Quantum energy of scalar vibrations on the martini lattice with two types of bond at T = 1/4

The infinite martini lattice has sites A, B, C and D in each cell (r₁,r₂). With a bare letter meaning cell 0, the bonds of type 1 are the translates of A–B, A–C and B–C; those of type 2 are the translates of A–D(0,−1), B–D(−1,0) and C–D. Each site has one displacement u, with mass 1 and a pinning energy (1/2)u². Bonds have energy ½κ(u − u′)², with κ = 2 on type 1 and 1 on type 2. With ħ and Boltzmann's constant 1, bound W, the excess of the quantum over the classical mean energy per mode.

Bounds are rounded outwards (lower ones down, upper ones up), and the gaps between them come from the printed numbers.

W is the mean of g = T(y coth y − 1), y = 2√x, over the eigenvalues x = ω² of D, the matrix of force constants. As a sum of 2Tx/(x + ν²) over Matsubara frequencies ν, g(x) has derivatives of alternating sign. The absolute entries of D map the site weights (2, 2, 2, 1) to (21, 21, 21, 10), at most 21/2 times as much, so x ≤ 21/2, and pinning gives x ≥ 1.

Summing the squares in a row of Dᵏ gives the diagonal of D²ᵏ.
At A, B and C, D²: 6² + 2×2² + 1² = 45; D⁴: 45² + 2×20² + 10² + 2×2² + 2×1² = 2935; D⁶: 360² + 2×172² + 87² + 2×28² + 2×16² + 8×2² = 198449; D⁸: 2935² + 2×1436² + 740² + 2×288² + 2×191² + 8×40² + 8×4² + 4×2² = 13537811.
At D, D²: 4² + 3×1² = 19; D⁴: 19² + 3×10² + 6×2² = 685; D⁶: 106² + 3×87² + 6×28² + 6×2² = 38671; D⁸: 3×740² + 685² + 6×288² + 6×36² + 12×2² = 2617513.

For k = 0, 1, …, the moments mₖ = ⟨xᵏ⟩ begin 1, 11/2, 77/2, 593/2, 4745/2, 38621/2, 317009/2, 2614049/2. The means of (21/2 − x)xᵏ begin 5, 77/4, 431/4, 2963/4, 22403/4, 177023/4. Those of (x − 1)xᵏ begin 9/2, 33, 258, 2076, 16938, 139194, and with both factors 57/4, 177/2, 633, 4860.

A Gauss, Radau or Lobatto rule replaces the spectrum by a few weighted nodes with the same moments up to order K, fixing none, one or both ends of x's range as nodes. The others are the roots of a polynomial that is orthogonal under the weight which vanishes at those ends. The rule integrates a Hermite interpolant of g, whose remainder has one sign, so rules with a node at 1 give lower bounds and the others upper bounds.
K = 1: Lobatto gives (10/19) g(1) + (9/19) g(21/2) ≈ 0.141 + 0.649, so W ≥ 0.790.
   Gauss gives g(11/2), so W ≤ 0.923.
K = 2: Radau gives (11/38) g(1) + (27/38) g(22/3) ≈ 0.078 + 0.784, so W ≥ 0.862.
   Radau gives (100/133) g(77/20) + (33/133) g(21/2) ≈ 0.5503 + 0.3400, so W ≤ 0.891.
K = 3: Lobatto gives (299/1254) g(1) + 0.637572 g(118/19) + (384/3097) g(21/2) ≈ 0.06406 + 0.63513 + 0.16989, so W ≥ 0.8690.
   Gauss, from the roots of 11x² − 113x + 198, gives 0.43720 g(2.2412) + 0.56280 g(8.0316) ≈ 0.21960 + 0.65681, so W ≤ 0.8765.
K = 4: Radau, from the roots of 2x² − 23x + 54, gives (3/22) g(1) + 0.3511 g((23 − √97)/4) + 0.51258 g((23 + √97)/4) ≈ 0.0366 + 0.2310 + 0.6063, so W ≥ 0.8739.
   Radau, from the roots of 299x² − 2897x + 4710, gives 0.4026 g(2.067) + 0.55774 g(7.6223) + (128/3225) g(21/2) ≈ 0.1906 + 0.6305 + 0.0544, so W ≤ 0.8755.
K = 5: Lobatto, from the roots of 264x² − 2941x + 6538, gives 0.123277 g(1) + 0.3449286 g(3.067958) + 0.521187 g(8.07219) + 0.010607 g(21/2) ≈ 0.033119 + 0.216397 + 0.610108 + 0.014534, so W ≥ 0.87415.
   Gauss, from the roots of 36x³ − 505x² + 1951x − 1962, gives 0.26306 g(1.5770) + 0.24705 g(4.1770) + 0.489888 g(8.27376) ≈ 0.10160 + 0.19084 + 0.58210, so W ≤ 0.87454.
K = 6: Radau, from the roots of 40x³ − 612x² + 2753x − 3554, gives (229/2746) g(1) + 0.257289 g(2.25392) + 0.178189 g(4.75389) + 0.481128 g(8.29219) ≈ 0.022404 + 0.129767 + 0.149773 + 0.572464, so W ≥ 0.874408.
   Radau, from the roots of 36174x³ − 496029x² + 1849861x − 1791718, gives 0.2450789 g(1.518177) + 0.2555722 g(3.96418) + 0.4970687 g(8.22995) + 0.002280237 g(21/2) ≈ 0.0919177 + 0.1907093 + 0.5887402 + 0.0031244, so W ≤ 0.874492.

Gaps are relative to the last row's midpoint, W ≈ 0.874, and K = 9 is skipped.
K | W ≥ | W ≤ | gap/W
6 | 0.874408 | 0.874492 | 0.0096%
7 | 0.874445 | 0.874471 | 0.0030%
8 | 0.8744594 | 0.8744663 | 0.00079%
10 | 0.87446136 | 0.87446180 | 5.0×10⁻⁵%
These rules and 20 exact moments took 0.06 s. The Wigner–Kirkwood series begins 11/6 − 154/45 + 9488/945 − 30368/945 ≈ −23.68, with growing terms. Over a range of T, K = 8 gives:
T | W ≥ | W ≤
1 | 0.413038 | 0.413039
1/2 | 0.664465 | 0.664466
1/4 | 0.874459 | 0.874467
1/8 | 0.997012 | 0.997051
1/16 | 1.059491 | 1.059533

Taking diagonal elements on C alone, with moments 1, 6, 45, 360, 2935, 24094, …, bounds its kinetic energy per coordinate: 0.58643528 ≤ ⟨p²/2m⟩ ≤ 0.58643541, where classically it is 1/8.